A particle in a wavy disc with the harmonics 1, 4 and 6

A hard wall follows (ρ cos t, ρ sin t), with ρ = 1 + 0.3 cos t − 0.05 cos 4t − 0.05 cos 6t. Bound the lowest eigenvalue λ of the continuum −∇² inside.

Bounds, including those on the sums u and v, are rounded outwards (lower ones down, upper ones up). Percentages come from the printed bounds.

The area is 1.0475π, so Faber–Krahn gives λ ≥ 5.520. In polar coordinates, these two sums solve −∇²ψ = k²ψ exactly, for k = 2.3 and 2.45:

u = J₀(2.3r) + 0.66 J₁(2.3r) cos θ + 0.06 J₂(2.3r) cos 2θ + 0.08 J₃(2.3r) cos 3θ − J₄(2.3r) cos 4θ + 1.7 J₅(2.3r) cos 5θ − 11 J₆(2.3r) cos 6θ
v = J₀(2.45r) + 0.91 J₁(2.45r) cos θ − 0.02 J₂(2.45r) cos 2θ + 0.2 J₃(2.45r) cos 3θ − 0.88 J₄(2.45r) cos 4θ + 0.78 J₅(2.45r) cos 5θ − 6.6 J₆(2.45r) cos 6θ

Along the part of the wall that symmetry doesn't repeat, with each term rounded to three decimals and left out if that gives zero:

t | r | u on the wall | v on the wall
0° | 1.200 | −0.168 + 0.279 + 0.028 + 0.021 − 0.102 + 0.051 − 0.080 = 0.029 | −0.239 + 0.329 − 0.010 + 0.060 − 0.109 + 0.031 − 0.068 = −0.006
15° | 1.265 | −0.228 + 0.237 + 0.025 + 0.017 − 0.060 + 0.017 = 0.008 | −0.292 + 0.265 − 0.008 + 0.046 − 0.064 + 0.010 = −0.043
30° | 1.335 | −0.283 + 0.179 + 0.015 + 0.071 − 0.070 + 0.142 = 0.054 | −0.338 + 0.184 − 0.005 + 0.075 − 0.041 + 0.118 = −0.007
45° | 1.262 | −0.225 + 0.175 − 0.016 + 0.119 − 0.045 = 0.008 | −0.290 + 0.196 − 0.046 + 0.127 − 0.027 = −0.040
60° | 1.125 | −0.091 + 0.157 − 0.014 − 0.019 + 0.041 + 0.019 − 0.056 = 0.037 | −0.167 + 0.193 + 0.005 − 0.053 + 0.045 + 0.012 − 0.048 = −0.013
75° | 1.053 | −0.008 + 0.088 − 0.023 − 0.011 − 0.033 + 0.028 = 0.041 | −0.087 + 0.112 + 0.008 − 0.033 − 0.036 + 0.017 = −0.019
90° | 1.000 | 0.056 − 0.025 − 0.056 + 0.029 = 0.004 | −0.023 + 0.009 − 0.061 + 0.025 = −0.050
105° | 0.897 | 0.187 − 0.098 − 0.019 + 0.008 − 0.019 − 0.013 = 0.046 | 0.111 − 0.131 + 0.007 + 0.023 − 0.021 − 0.008 = −0.019
120° | 0.825 | 0.283 − 0.192 − 0.010 + 0.009 + 0.014 − 0.005 − 0.010 = 0.089 | 0.212 − 0.262 + 0.004 + 0.026 + 0.016 − 0.003 − 0.008 = −0.015
135° | 0.838 | 0.266 − 0.271 + 0.007 + 0.030 + 0.007 = 0.039 | 0.194 − 0.369 + 0.019 + 0.033 + 0.004 = −0.119
150° | 0.815 | 0.296 − 0.332 + 0.010 + 0.013 + 0.008 + 0.009 = 0.004 | 0.225 − 0.455 − 0.004 + 0.015 + 0.005 + 0.008 = −0.206
165° | 0.685 | 0.469 − 0.362 + 0.013 − 0.004 − 0.007 − 0.001 = 0.108 | 0.410 − 0.507 − 0.005 − 0.012 − 0.008 − 0.001 = −0.123
180° | 0.600 | 0.578 − 0.355 + 0.012 − 0.004 − 0.009 − 0.002 − 0.002 = 0.218 | 0.529 − 0.504 − 0.004 − 0.012 − 0.010 − 0.001 − 0.001 = −0.003

A fine grid with a bound on the second derivative proves u ≥ 0.0028 and v ≤ −0.0030 on the whole wall. As v(0) = 1, a nodal domain of v lies inside, so λ ≤ 2.45² = 6.0025. If u were negative somewhere inside, that nodal domain would have the level 2.3², and so by Faber–Krahn an area of at least 1.093π. The area 1.0475π is too small. So u is positive, and by Barta λ ≥ 2.3² = 5.29, which falls short of the first bound. Linear programs for the coefficients, which must leave a margin for the gaps in the grid, give:

highest order | lower | upper | gap/upper | time
0 | 3.24 | none found | – | 0.2 s
1 | 4.70 | 6.50 | 28% | 0.5 s
2 | 4.93 | 6.41 | 23% | 0.5 s
4 | 5.10 | 6.15 | 17% | 0.6 s
7 | 5.40 | 5.93 | 8.9% | 0.9 s
11 | 5.57 | 5.77 | 3.5% | 1.3 s
17 | 5.59 | 5.75 | 2.8% | 1.9 s

The best lower bound, 5.59, beats Faber–Krahn by 1.3%.